Quantum bond vibrations in planar [12]annulene, C₁₂H₁₂

In a Su–Schrieffer–Heeger model without Coulomb terms, 12 π electrons in all, each of spin ½, move on 12 carbon atoms, bonded along 1–2–3–4–5–6–7–8–9–10–11–12–1. The one-electron matrix h has −t on each of the 12 bonds, and each t is the coordinate of its own untruncated oscillator, with the potential (t − 1)²/κ and the quantum ω. In units of an unstrained bond's hopping, κ = 0.8 and ω = 0.2. Enclose the ground energy E, counted from the free oscillators' zero-point energy.

Bounds are rounded outwards (lower ones down, upper ones up), and both terms of a bond's energy are rounded so as to lower it. The tables' gaps come from the printed numbers.

At t = 1, det(x + h) = x²(x − 1)²(x + 1)²(x − 2)(x + 2)(x² − 3)². The occupied Hückel levels are −2.000, −1.732, −1.732, −1.000, −1.000, 0, which give −14.928. A Lewis structure that doubles 1–12, 2–3, 4–5, 6–7, 8–9, 10–11, at t = 1.8, gives E ≤ −6·2.8 = −16.8.

At any geometry the electrons' energy is at least −tr|X|, with X = h − μ, and tr|X| ≤ tr(A + XA⁻¹X)/2 for every matrix A > 0. That is quadratic in the t's, so H lies above a set of softened harmonic oscillators. For μ = 0 and a diagonal A, each atom adds −A/2. A bond gains −ct², with c the mean of 1/A on its two atoms, and its ground energy is −c/(1 − κc) + (ω/2)(√(1 − κc) − 1).
A = 2.2, as in McClelland's bound, gives E ≥ −12·1.1 − 12(0.7143 + 0.0203) = −22.0152.

From above, relaxing the bonds to t = 1 + κp, with p the bond order, moves the levels to −2.99, −2.59, −2.59, −1.53, −1.53, −0.39, at an elastic cost of 4.221. From the unrounded levels, that determinant gives E ≤ −19.031, and mixing in states with one phonon and one electron–hole pair gives E ≤ −19.109 (30 ms). The unrounded levels' HOMO–LUMO gap goes from 0 to 0.776. The tables give upper minus lower bound relative to the upper bound's gain over Hückel, here 4.181. The choice A = |X|, with μ at the Fermi level, makes the inequality exact at one geometry. At the relaxed one its diagonal is 1.94, 1.94, 1.94, 1.94, 1.94, 1.94, 1.94, 1.94, 1.94, 1.94, 1.94, 1.94. The first row is worked above, and the last bound is a separate certificate with a full matrix A.
A | E ≥ | gap
a number | −22.0152 | 70%
|X| with every t ≈ 1.49 | no bound: A is singular | undefined
|X| at the relaxed geometry | no bound: the oscillators are unstable | undefined
optimized (8 ms) | −19.583 | 11%

The optimized A leaves frequencies of 0.29, 0.35, 0.35, 0.48, 0.48, 0.61, 0.61, 0.72, 0.72, 0.79, 0.79, 0.82 times ω. Against the determinant it loses 0.552, 9.7% of that in the potential's minimum and 90.3% in zero-point energy, while the phonon admixture gains 0.078. Uncertified:
bonds | relaxed t | mean t in the lower bound
1–2, 3–4, 5–6, 7–8, 9–10, 11–12 | 1.69 | 1.49
1–12, 2–3, 4–5, 6–7, 8–9, 10–11 | 1.30 | 1.49

one change | range of relaxed t | E ≥, relaxed A | E ≥, optimized A | E ≤ | gap
ω = 0.03 | as above | unstable | −19.119 | −19.044 | 1.8%
ω = 0.3 | as above | unstable | −19.819 | −19.143 | 16%
ω = 0.5 | as above | unstable | −20.241 | −19.204 | 24%
ω = 1 | as above | unstable | −21.148 | −19.327 | 41%
κ = 0.1 | 1.04 to 1.08 | unstable | −15.638 | −15.443 | 38%
κ = 0.2 | 1.09 to 1.16 | unstable | −16.231 | −15.960 | 26%
κ = 0.3 | 1.13 to 1.25 | unstable | −16.804 | −16.479 | 21%
κ = 1.2 | 1.40 to 2.06 | unstable | −21.784 | −21.261 | 8.3%
κ = 1.5 | 1.47 to 2.36 | unstable | −23.449 | −22.903 | 6.8%